Two-sided bounds on the π ionization energies of NHCHCHCHCHNH

C₄H₆N₂ is the planar all-trans zigzag NH–CH–CH–CH–CH–NH, numbered 1 to 6 in that order. Its chain bonds lie in the yz plane at ±30° to +y, with the even atoms towards +z, and all its angles are 120°, with the zigzag continued by the H on N1 and the H on N6. Its bonds, and their symmetric copies, are N1–C2 = 1.28, C2–C3 = 1.46, C3–C4 = 1.36, N–H = 1.01 and C–H = 1.09 Å. Ĥ is the Coulomb Hamiltonian of 6 π electrons (38 more are frozen) in 6 orbitals: π₁² π₂² π₃² of Hartree–Fock (RHF) in cc-pVDZ, and the 3 virtual π combinations closest to the STO-3G space. Its rounded integrals define a finite-basis problem, not the continuum one. Energies are in eV, with totals counted from E(RHF) = −263.825 Eh. The Fock levels are π₁ −13.60 (19% each on C3 and C4), π₂ −12.38 (26% each on N1 and N6), π₃ −9.32 (28% each on C3 and C4), π₄ 4.03 (21% each on C3 and C4), π₅ 7.87 (29% each on C2 and C5) and π₆ 10.66 (27% each on C3 and C4). Percentages are uncertified weights of orbitals on atoms and, below, of vectors in excitations i → a of the RHF determinant (only the largest are listed).

ψ is the lowest of 92 ¹Ag states (in C₂h). Bound the vertical ionization energies I₁ ≤ I₂ ≤ …, counted within each symmetry, to ²Au and ²Bg states of C₄H₆N₂⁺ in the same orbitals, with trial spaces of up to n + 1 holes and n particles (1h, 2h1p, …) and sharp floors under higher levels. Bounds are rounded outwards. Widths are taken from the printed bounds; other table entries, intermediate steps and diagnostics use unrounded values.

As exceptions, the intervals for I + ε and comparisons between bounds come from the printed numbers. In the tables, the Ritz value θ₁ is an upper bound, and so is rounded up.

A converged Temple bound fixes ψ's energy at −2.3091. Counted from there, Ritz values θ_j are upper bounds on I_j. Let W be the Gram matrix of their residuals, with W₁₁ = σ₁². Let β_m be level m + 1, rounded down after an untimed diagonalization and proved by a Cholesky factorization, so that I_(m+1) ≥ β_m. If θ_m < β_m, the eigenvalues of the m×m matrix θ_j δ_jk − W_jk/√((β_m − θ_j)(β_m − θ_k)) are lower bounds on I₁ to I_m (Lehmann; Temple for m = 1).

²Au has 105 states, beginning with 89% π₃ hole, 72% π₁ hole, 29% π₃² → π₅ and 54% π₂ π₃ → π₄, and β₁ = 12.98, β₂ = 17.04 and β₃ = 18.45. The bare π₃ hole has θ = 9.319 + 2.309, and 23% of its variance is from 2h1p terms; its largest part is 14% π₁ π₂ π₃ → π₄ π₅. At 3h2p, θ₁ = 9.629, θ₂ = 13.204, W₁₁ = 3.514, W₂₂ = 5.947 and |W₁₂| = 0.1834. Temple gives I₁ ≥ 9.629 − 3.514/(12.98 − 9.629) ≈ 8.58. For m = 2 the diagonal is 9.629 − 3.514/7.411 = 9.15 and 13.204 − 5.947/3.836 = 11.65, and the coupling 0.1834/√(7.411×3.836) = 0.0344, so I₁ ≥ 9.15 and I₂ ≥ 11.65.
space | size | ms | θ₁ | σ₁ | I₁ ≥ (m = 1) | I₁ ≥ (m = 2) | I₁ ≥ (m = 3) | I₂ without β₁
1h | 2 | 0.5 | 11.63 | 6.27 | −17.49 | −19.50 | – | [4.37, 15.91]
2h1p | 15 | 0.5 | 10.92 | 5.46 | −3.55 | 3.26 | – | [6.17, 14.47]
3h2p | 53 | 0.6 | 9.63 | 1.87 | 8.58 | 9.15 | 4.44 | [11.65, 13.21]
4h3p | 90 | 1 | 9.57 | 1.27 | 9.09 | 9.34 | 9.38 | [12.68, 13.03]
5h4p | 104 | 1 | 9.5311 | 0.0980 | 9.5282 | 9.5297 | 9.5299 | [12.9785, 12.9838]
At 4h3p, m = 3 is 2.5 times as tight as Temple. At 3h2p, m = 3 is 4.9 times looser than Temple.

²Bg has 105 states, beginning with 73% π₂ hole, 58% π₃² → π₄, 23% π₂² → π₄ and 32% π₃² → π₆, and β₁ = 15.25, β₂ = 17.40 and β₃ = 18.33. The bare π₂ hole has θ = 12.384 + 2.309, and 20% of its variance is from 2h1p terms; its largest part is 17% π₁ π₂ π₃ → π₄ π₆. At 3h2p, Temple gives I₁ ≥ 12.222 − 2.326²/(15.25 − 12.222) ≈ 10.43.
space | size | ms | θ₁ | σ₁ | I₁ ≥ (m = 1) | I₁ ≥ (m = 2) | I₁ ≥ (m = 3)
1h | 1 | 0.4 | 14.70 | 6.15 | −53.17 | – | –
2h1p | 15 | 0.6 | 13.33 | 5.12 | −0.33 | −15.90 | –
3h2p | 52 | 0.9 | 12.23 | 2.33 | 10.43 | 6.88 | −5.10
4h3p | 90 | 1 | 12.07 | 1.09 | 11.68 | 11.81 | 11.86
5h4p | 103 | 2 | 12.0325 | 0.182 | 12.0221 | 12.0263 | 12.0272
At 5h4p, m = 3 is 2.0 times as tight as Temple. At 3h2p, m = 3 is 9.6 times looser than Temple.

The best bounds, including those from β, compare with Koopmans' theorem (ε is the Fock level, as rounded) as follows, for the distinct tabulated levels enclosed to within 2 eV:
state | largest part | I | width/I | Koopmans' −ε | I + ε
1 ²Au | 89% π₃ hole | [9.5299, 9.5311] | 0.013% | 9.32 | [0.2099, 0.2111]
1 ²Bg | 73% π₂ hole | [12.0272, 12.0325] | 0.044% | 12.38 | [−0.3528, −0.3475]
2 ²Au | 72% π₁ hole | [12.98, 12.9838] | 0.029% | 13.60 | [−0.6200, −0.6162]